Laser alignment of 3-nitropyrrole at 10 GW/cm²

Treat 3-nitropyrrole (SMILES O=[N+]([O-])c1cc[nH]c1), with the dihedral O–N–C–C(also bonded to H and N) near 0°, as a rigid rotor with polarizabilities 14.26, 11.65 and 6.14 Å³ along its principal axes of inertia a, b and c (B3LYP/def2-SVPD), in a linearly polarized, nonresonant laser. With no angular momentum about the polarization, a state is a function of the polarization's direction n = (x, y, z) in that frame. In GHz, with L = −i n×∇ on the unit sphere, rounded rotational constants, a coupling of 0.3163 per Å³·GW/cm² and an isotropic shift dropped,

H = 5.35 L_x² + 1.65 L_y² + 1.26 L_z² − 25.7x² − 17.4y².

Ignoring nuclear spin, bound the ground level E, the distance δ to the lowest level that is odd under n → −n, and the alignment ⟨x²⟩. All claims are about this model, not about experiment.

Bounds, including derived ones, are rounded outwards (lower ones down, upper ones up). Percentages come from the printed numbers.

Write X = x², Y = y² and Z = z², so that X + Y + Z = 1. Since ‖(iL_x − w·yz)ψ‖² ≥ 0, L_x² ≥ w(Z − Y) − w²YZ for any real w, and cyclically for the other axes. The choices w = (−0.8, 3.1, −2.27) give

5.35 L_x² ≥ −4.28(Z − Y) − 3.424YZ,
1.65 L_y² ≥ 5.115(X − Z) − 15.8565ZX,
1.26 L_z² ≥ −2.8602(Y − X) − 6.492654XY,

so H ≥ U ≈ −17.7248X − 15.9802Y − 9.395Z − 3.424YZ − 15.8565ZX − 6.4927XY. A quadratic on a triangle is lowest at a corner, or at a stationary point of an edge or of the inside. The corners give −17.7248, −15.9802 and −9.3950, and the stationary points −18.6180 at (0.763, 0, 0.237), −18.5929 at (0.634, 0.366, 0) and −18.6374 at (0.702, 0.152, 0.147). Hence E ≥ −18.638, where the potential alone gives −25.7.

The table shows what each square is worth, with the other w's optimized again. If the w's add to zero, U is the local energy of the exponential of a quadratic form, as in Barta's method. Slack is the distance to the best upper bound below, −17.720862804, relative to the zero-point energy 7.98.

choice | bound | slack
all three free | −18.638 | 11%
sum zero: (−0.8, 3.1, −2.3) | −18.643 | 12%
without 5.35 L_x² | −19.14 | 18%
without 1.65 L_y² | −21.26 | 44%
without 1.26 L_z² | −20.05 | 29%

Here the third free parameter gains almost nothing over Barta's form.

From above, |x|² has ⟨x²⟩ = 5/7 and energy 2.91·4/3 − 25.7·5/7 − 17.4/7, so E ≤ −16.962, too high by 9.5% of the zero-point energy. To converge, keep the spherical harmonics of one parity up to degree J (Ritz's upper bound), and among the rest replace the potential by −25.7. That lowers H and leaves only degree J + 2 coupled, while higher degrees lie above 1.26(J + 4)(J + 5) − 25.7.

J (even, odd) | E | odd level | δ | time
0, 1 | [−21.2, −14.3] | [−18.2, −15.9] | [−3.9, 5.3] | 9 ms
2, 3 | [−17.81, −17.53] | [−17.268, −17.227] | [0.26, 0.59] | 10 ms
4, 5 | [−17.7213, −17.7185] | [−17.25877, −17.25853] | [0.4597, 0.4628] | 10 ms
6, 7 | [−17.7208637, −17.7208546] | [−17.25873733, −17.25873683] | [0.462117, 0.462127] | 20 ms
8, 9 | [−17.720862819, −17.720862804] | [−17.258737289, −17.258737287] | [0.462125, 0.462126] | 20 ms

This passes the three squares at J = 2. Without the laser δ would be 2.91, so it is now 0.16 of that. E is concave in the coefficient 25.7 of −x², with slope −⟨x²⟩. It is at least −17.5238 at 25.4 and −17.9193 at 26, and at most −17.7208 midway. So (−17.5238 + 17.7208)/0.3 ≤ ⟨x²⟩ ≤ (−17.7208 + 17.9193)/0.3, and the a axis of 3-nitropyrrole has 0.6566 ≤ ⟨x²⟩ ≤ 0.6617. The last Ritz state has means (0.659, 0.193, 0.148) for (X, Y, Z), uncertified.

Gaps and ratios use the printed bounds unless stated. Intermediate decimals and uncertified values are each rounded from full precision.